The transverse-field Ising model on a truncated tetrahedron with capped hexagons, at Γ = 4

With Pauli matrices on 16 sites, H = C − Γ Σ Xᵢ and C = Σ J ZᵢZⱼ over 42 bonds:
J = 1 on the path 4–5–…–9, the path 10–11–…–16, 1–2, 1–3, 1–6, 1–13, 2–3, 2–10, 2–12, 2–13, 3–5, 3–10, 4–8, 4–9, 4–10, 5–7, 5–8, 6–14, 7–14, 7–15, 8–15, 9–11, 9–15, 10–12, 11–16, 12–16, 13–16
J = −1 on 1–5, 3–4, 6–13, 9–10, 11–15, 14–16
Bound the lowest energy E₀.

Bounds are rounded outwards (lower ones down, upper ones up), and the values g(b) are rounded down before they are summed. Errors come from the printed bounds.

C is least, −26, in 8 configurations, such as {2,3,4,6,7,11,13,15} down, which frustrates 2–3, 2–13, 5–8, 6–7, 7–15, 8–9, 10–12, 12–16. So −26 − 16×4 = −90 ≤ E₀ ≤ −64, the energy with every X = 1. Give each site half of its bonds' energy, of size at most ½Σ|J|. Xᵢ anticommutes with that, so E₀ ≥ −12×√(4² + 2.5²) − 4×√(4² + 3²) ≥ −76.604.

No off-diagonal element is positive, so E₀ ≥ min Hψ/ψ over configurations, for any ψ > 0 (Barta). Take ψ = r^(C/2) with r = 0.8883. If flipping site i raises C by 2bᵢ, then Hψ/ψ = Σ g(bᵢ) with g(b) = −b/2 − 4×0.8883ᵇ, which is at least −4.966 at b = 6, −4.713 at 5, −4.491 at 4, −4.304 at 3, −4.157 at 2, −4.054 at 1, −4 at 0, −4.003 at −1, −4.07 at −2, −4.207 at −3, −4.425 at −4, −4.733 at −5, −5.142 at −6. The worst configuration at 7 of the 27 values of C:
C | configurations | down spins of the worst | Hψ/ψ
−26 | 8 | {2,3,4,6,7,11,13,15} | 4g(5) + 4g(4) + 4g(3) + 4g(1) ≥ −70.248
−24 | 16 | {2,3,4,6,11,13,15} | g(6) + 4g(5) + 2g(4) + 4g(3) + g(2) + 2g(1) + 2g(−1) ≥ −70.287
−22 | 8 | {3,4,6,11,13,15} | 2g(6) + 4g(5) + 4g(3) + 2g(2) + 4g(−1) ≥ −70.326
−8 | 3520 | {1,5,6,8,9,10,14} | g(6) + g(5) + 4g(3) + 2g(2) + 3g(1) + g(−1) + g(−2) + 2g(−3) + g(−5) ≥ −68.591
0 | 8608 | {3,6,11,13} | g(6) + g(5) + 3g(3) + 2g(1) + 2g(0) + 3g(−1) + g(−3) + 2g(−5) + g(−6) ≥ −69.523
10 | 2136 | {3,11,13} | g(4) + 2g(3) + 2g(1) + g(0) + 4g(−1) + g(−2) + 4g(−5) + g(−6) ≥ −69.363
30 | 4 | {} | 8g(−3) + 4g(−4) + 4g(−5) ≥ −70.288
The other 20 values of C give at least −69.813, so Barta's bound is E₀ ≥ −70.326.

The eigenvector certifies −66.70107 ≤ E₀ ≤ −66.70106. It has mean X ≈ 0.95, and weight ≈ 0.0042 on the 8 minima of C. Optimized Barta and Rayleigh bounds, with sizes counted after symmetry, and errors from that upper end relative to the 2.70106 that it gains below −64:
  log ψ ∝ C (1 parameter, 0.1 s): −70.312 (134%) and −66.631 (2.6%)
  a weight per bond (12 parameters, 0.3 s): −68.397 (63%) and −66.660 (1.5%)
  + ZᵢZⱼ at distance 2 (27 parameters, 0.9 s): −67.320 (23%) and −66.6981 (0.11%)
  + all ZᵢZⱼ (36 parameters, 1 s): −67.084 (14%) and −66.7002 (0.032%)
  + any function of each bᵢ (49 parameters, 2 s): −66.822 (4.5%) and −66.7009 (<0.01%)
Minimizing ⟨H⟩ subject only to ⟨O†O⟩ ≥ 0 needs no enumeration. It gives −66.822 (4.5%; 112 moments) with O spanned by 1 and single Paulis and −66.822 (4.5%; 433 moments, 0.2 s) with bond ZZ too.

The two simple lower bounds at other fields, each retuned, with wC shared out among the sites and the rest bounded by C's minimum:
Γ | w | anticommutation ≥ | r | Barta ≥ | E₀ ≤
0.25 | 0.1 | −29.21 | 0.54 | −26.83 | −26.33
1 | 0.3 | −38.59 | 0.7073 | −31.96 | −30.06
3 | 0.9 | −63.75 | 0.858 | −55.96 | −51.78
10 | 1 | −165.46 | 0.9518 | −162.75 | −161.04